The π population of C6 in silabenzene from energy bounds alone

Silabenzene, C₅H₆Si, is the planar ring SiH–CH–CH–CH–CH–CH, numbered 1 to 6 in that order. The ring atoms lie on a circle in the yz plane, with z pointing from its centre to Si1 and numbers increasing from +z towards +y, and outside bonds are radial. Its bonds, and their symmetric copies, are Si1–C2 = 1.77, C2–C3 = 1.40, C3–C4 = 1.40, Si–H = 1.48 and C–H = 1.09 Å. Ĥ is the Coulomb Hamiltonian of 6 π electrons (44 more are frozen) in 6 orbitals: π₁² π₂² π₃² of Hartree–Fock (RHF) in cc-pVDZ, and the 3 virtual π combinations closest to the STO-3G space. Its rounded integrals define a finite-basis problem, not the continuum one. Energies are in mEh, with totals counted from E(RHF) = −481.729 Eh. The Fock levels are π₁ −470 (25% on C4), π₂ −344 (28% each on C2 and C6), π₃ −280 (33% on Si1), π₄ 207 (52% on Si1), π₅ 238 (28% each on C3 and C5) and π₆ 434 (25% on C4). Percentages are uncertified weights of orbitals on atoms and, below, of vectors in excitations i → a of the RHF determinant (only the largest are listed).

ψ is the lowest of 95 ¹A₁ states (in C₂v), and A is the π population of C6, the number of electrons in its atomic orbital, averaged over its C₂v images. Operators are projected on these states. Atomic orbitals are the valence STO-3G functions, projected on the active orbitals and Löwdin-orthogonalized. Enclose ⟨A⟩ in ψ from the concavity of the lowest energy of Ĥ + λA, using a sharp floor under the second level and these trial states, found anew at each λ in fixed orbitals: Ritz vectors in the Hartree–Fock determinant's Krylov spaces. Bounds are rounded outwards. Widths are taken from the printed bounds; other table entries, intermediate steps and diagnostics use unrounded values.

As exceptions, the worked example's bounds on ⟨A⟩, its δ, each λ* and ratios quoted in the text come from the printed numbers. The Ritz bound U is rounded up, and Temple's L down.

Shell by shell, RHF gives 2×0.1299 (π₁) + 2×0.2784 (π₂) + 2×0.1519 (π₃) ≈ 1.120. A's spectrum lies between A₋ = 0 and A₊ = 2. With ψ as a trial state, the lowest ¹A₁ level of Ĥ + λ(A − 1.12) obeys E₀(λ) ≤ E₀(0) + λ(⟨A⟩ − 1.12). So ⟨A⟩ is enclosed by a Ritz bound U ≥ E₀(0) and Temple's L = E − σ²/(β − E) ≤ E₀(±λ), where E and σ are a trial state's mean energy and spread. β is the second level (at λ = 0, 82% π₃ → π₄) rounded down, and is proved by an untimed Cholesky factorization after lifting the lowest state. λ is in mEh.

Krylov 4 (4 functions) has U = −57.65. At λ = 50, L = −60.040 − 21.939²/(263 + 60.040) ≈ −61.53, so ⟨A⟩ ≥ 1.12 + (−61.53 + 57.65)/50 ≈ 1.042. At λ = −50, L = −57.422 − 18.461²/(260 + 57.422) ≈ −58.50, so ⟨A⟩ ≤ 1.12 + (−57.65 + 58.50)/50 ≈ 1.137.
λ | E | σ | β | L | ⟨A⟩
−200 | −69.53 | 19.2 | 242 | −70.72 | ≤ 1.186
−100 | −59.34 | 17.5 | 255 | −60.32 | ≤ 1.147
−50 | −57.42 | 18.5 | 260 | −58.50 | ≤ 1.137
−20 | −57.30 | 19.4 | 262 | −58.48 | ≤ 1.162
−10 | −57.44 | 19.7 | 262 | −58.65 | ≤ 1.220
0 | −57.65 | 20.0 | 263 | −58.91 | –
10 | −57.96 | 20.4 | 263 | −59.26 | ≥ 0.959
20 | −58.35 | 20.8 | 263 | −59.70 | ≥ 1.017
50 | −60.04 | 21.9 | 263 | −61.53 | ≥ 1.042
100 | −64.58 | 24.0 | 259 | −66.37 | ≥ 1.032
200 | −80.08 | 29.1 | 238 | −82.75 | ≥ 0.994

Summed over excited states, the uncertified curvature −E₀″(0) is χ = 2×0.209²/321 (82% π₃ → π₄) + 2×0.218²/411 (82% π₂ → π₅) + 2×0.216²/493 (36% π₁ → π₄) + 2×0.150²/630 (76% π₁ → π₆) + … ≈ 0.000868. If the uncertainty δ = U − L(0) = 1.26 and χ stayed constant, ±λ would give a width of 2δ/λ + χλ, which is least, 0.094, at λ* = √(2.52/0.000868) ≈ 54. Of the actual 0.095, rounding aside, about 46% comes from curvature, 37% from the errors of L and the rest from the error of U. Upper bounds E cannot replace L: doing so at λ = ±2 would claim [1.09296, 1.09468], and miss the true 1.09197.

For each trial space, trying round λ in a range set by λ*, the excitation gap and A's spread, and with the width in units of 0.0283, the distance from RHF's 1.1203 to the uncertified true 1.0920:
trial | dimension | ms each | δ | λ* | best λ tried | lower | upper | width
RHF | 1 | <0.1 | 160 | 610 | ±200 | 0.0 | A₊ | 71
Krylov 2 | 2 | 0.3 | 22 | 230 | ±200 | 0.84 | 1.33 | 17
Krylov 4 | 4 | 0.5 | 1.3 | 54 | ±50 | 1.042 | 1.137 | 3.4
Krylov 6 | 6 | 0.7 | 0.057 | 11 | ±10 | 1.081 | 1.102 | 0.74
Krylov 8 | 8 | 0.8 | 0.0037 | 2.9 | ±2 | 1.0892 | 1.0947 | 0.19

From Krylov 4 to Krylov 8, δ shrinks 350-fold and the width 17-fold. The RHF value, 1.12033, is first excluded by Krylov 6, and Krylov 8 proves that correlation in this space lowers ⟨A⟩ by 0.0256 to 0.0312. Of the uncertified shift, −0.0283, changes of occupation (chiefly π₁ −0.034, π₂ −0.070, π₃ −0.070, π₄ +0.069 and π₅ +0.073) supply −0.0079. The other −0.0204 is off-diagonal, A_pq times the density matrix, with its largest terms from π₂–π₅ (2×0.248×(−0.0249) ≈ −0.012) and π₃–π₄ (2×0.120×(−0.0332) ≈ −0.0080).